Moment hierarchy for the spin-1/2 Heisenberg model on the J₁–J₂–J₃ triangular lattice, J = (1, 0.2, 0.3)

Spins 1/2 sit on the infinite J₁–J₂–J₃ triangular lattice. Its 2D cell has one site (A), and A(1,0) is A shifted by (1,0) cells. Each cell's nine bonds form three symmetry classes:
class 1, J₁ = 1: A–A(1,0), A–A(0,1), A–A(1,−1) (first neighbours, making a connected net)
class 2, J₂ = 0.2: A–A(1,1), A–A(2,−1), A–A(1,−2) (second neighbours, making separate nets)
class 3, J₃ = 0.3: A–A(2,0), A–A(0,2), A–A(2,−2) (third neighbours, making separate nets)
H = Σ J Sᵢ·Sⱼ counts each bond once, with ħ = 1. Bound the ground-state energy per site, e.

Bounds and proved ranges are rounded outwards (lower ends down, upper ends up), and a tiny safety margin can shift even round values. Gaps and percentages come from the printed numbers.

Let c₁, c₂, c₃ be the means of ⟨S·S⟩ over each class. Then e = 3c₁ + 0.6 c₂ + 0.9 c₃. Adding angular momenta shows 3c₁ ≥ −3/4 on a triangle (A, A(1,0), A(0,1)) and 5c₁ + 2c₂ + 3c₃ ≥ −3/2 on a 5-site simplex (A, A(1,0), A(−1,0), A(0,−1), A(1,−2)). Multiplying by 0.5 and 0.3 and summing gives e ≥ −0.8250.

Any state bounds e from above. These repeat a unit along the given cell vectors, perhaps with commuting or disjoint gates on top, so that interval arithmetic can evaluate them on the infinite lattice.
optimized unit | repeated by | e ≤
three unentangled spins | (1,1) (1,−2) | −0.3375 + 10⁻⁶
three spins with 27 commuting gates exp(−iθSᶻSᶻ), one a bond, in local axes | (1,1) (1,−2) | −0.4647
one 16-site cluster | (3,2) (2,−4) | −0.4671
one 16-site and one 2-site cluster joined by three 4-site and one 2-site gate | (4,−2) (1,4) | −0.4864

The matrix ⟨P†Q⟩ over any list of operators is positive semidefinite in every state. A ground state averaged over symmetries keeps its energy, so entries can be equated under translations and 12 point operations, and many vanish or coincide by spin symmetries and time reversal. Optimizing over the remaining entries, or moments, is a semidefinite program, whose dual certificate is verified in interval arithmetic. The list is centred on A, with 1 included, and reach is the sum of an operator's sites' distances from the centre, in bonds. For example, with A, A(1,0), A(1,1) as sites 0 to 2, the matrix's real part, summed over components, includes
P \ Q | S₀ | S₁ | S₂ | iS₀×S₁ | iS₀×S₂
S₀ | 3/4 | c₁ | c₂ | −c₁ | −c₂
S₁ | c₁ | 3/4 | c₁ | c₁ | 0
S₂ | c₂ | c₁ | 3/4 | 0 | c₂
iS₀×S₁ | −c₁ | c₁ | 0 | 3/8 − (1/2)c₁ | (1/2)c₁
iS₀×S₂ | −c₂ | 0 | c₂ | (1/2)c₁ | 3/8 − (1/2)c₂

rung | operators added (how many) | moments | e ≥ | relative gap to −0.4864 | uncertified c₁, c₂, c₃ | seconds
1 | Sᵢ to reach 1 (19) | 8 | −1.0126 | 108% | −0.38, 0.75, −0.38 | <0.1
2 | Sᵢ to reach 2 (61) | 24 | −1.0126 | 108% | −0.38, 0.75, −0.38 | <0.1
3 | Sᵢ·Sⱼ on bonds to reach 2 (99) | 152 | −0.6037 | 24% | −0.19, 0.14, −0.14 | 0.2
4 | Sᵢ×Sⱼ on bonds to reach 2 (99) | 331 | −0.5655 | 16% | −0.20, 0.17, −0.09 | 0.6
5 | rank-2 SᵢSⱼ on bonds to reach 2 (99) | 331 | −0.5655 | 16% | −0.20, 0.17, −0.09 | 0.8
6 | products of spins two steps apart to reach 2 (342) | 1320 | −0.5634 | 16% | −0.19, 0.17, −0.09 | 6
7 | Sᵢ to reach 4 (217); Sᵢ·Sⱼ on bonds to reach 3 (243); rank-2 SᵢSⱼ on bonds to reach 3 (243) | 2797 | −0.5581 | 15% | −0.19, 0.16, −0.08 | 27
Rank 2 is the symmetric traceless part of the tensor product, and pairs two steps apart get all three products. The levels of a bond require −c₂ ≥ −0.25, but rungs 1 and 2 have −0.75 and −0.75. Rung 3 has −0.14.

Starting from rung 6's −0.5634, each group of operators is either dropped or extended by one shell, and the extensions' gains were used to choose rung 7:
operators | e ≥ if dropped | next reach (how many) | moments | e ≥ if extended
Sᵢ | −0.5642 | 3 (127) | 1344 | −0.5594
Sᵢ·Sⱼ on bonds | −0.5634 | 3 (243) | 1801 | −0.5633
Sᵢ×Sⱼ on bonds | −0.5642 | 3 (243) | 2268 | −0.5609
rank-2 SᵢSⱼ on bonds | −0.5634 | 3 (243) | 2741 | −0.5634
products of spins two steps apart | −0.5655 | not run | – | –
Dropping products of spins two steps apart costs most, 0.0021 or 2.7% of that rung's gap. Of the extensions that were run, that of Sᵢ gains most, 0.004 or 5.2% of that rung's gap. Adding Sᵢ·Sⱼ on bonds gained 0.4089 at first, but none of that is lost by dropping them now.

Rung 7 raises the −0.8250 worked out above to −0.5581, with a separate certificate that isn't printed. So −0.5581 ≤ e ≤ −0.4864, which is 0.1489 to 0.2206 below the unentangled state's −0.3375. Minimizing and maximizing a mean under rung 6 and e ≤ −0.4864 bounds it too.
symmetry-averaged mean | rung 7, uncertified | best trial state | proved range
c₁ | −0.195 | −0.173 | −0.203 to −0.131
c₂ | 0.157 | 0.162 | 0.001 to 0.243
c₃ | −0.076 | −0.073 | −0.179 to 0.071
S·S on A–A(2,1) (2 steps) | −0.039 | not run | −0.136 to 0.112
S·S on A–A(3,0) (2 steps) | 0.087 | not run | −0.144 to 0.238
S·S on A–A(3,2) (3 steps) | −0.034 | not run | −0.206 to 0.210
S·S on A–A(4,1) (3 steps) | 0.073 | not run | not run
S·S on A–A(4,3) (4 steps) | −0.038 | not run | not run

At other values of the spin S, rung 6 and a state with commuting gates, its repeating unit and angles chosen afresh for each row, give these bounds, beside the rung's uncertified means, all divided by S²:
S | e/S² ≥ | e/S² ≤ | relative gap | c₁ | c₂ | c₃ | S·S on A–A(2,1)
1 | −1.7752 | −1.6043 | 11% | −0.63 | 0.82 | −0.43 | −0.32
3/2 | −1.6263 | −1.5192 | 7.0% | −0.58 | 0.88 | −0.46 | −0.38
2 | −1.5545 | −1.4767 | 5.3% | −0.56 | 0.91 | −0.47 | −0.41
5/2 | −1.5122 | −1.4513 | 4.2% | −0.55 | 0.93 | −0.47 | −0.43
3 | −1.4844 | −1.4343 | 3.5% | −0.54 | 0.94 | −0.48 | −0.44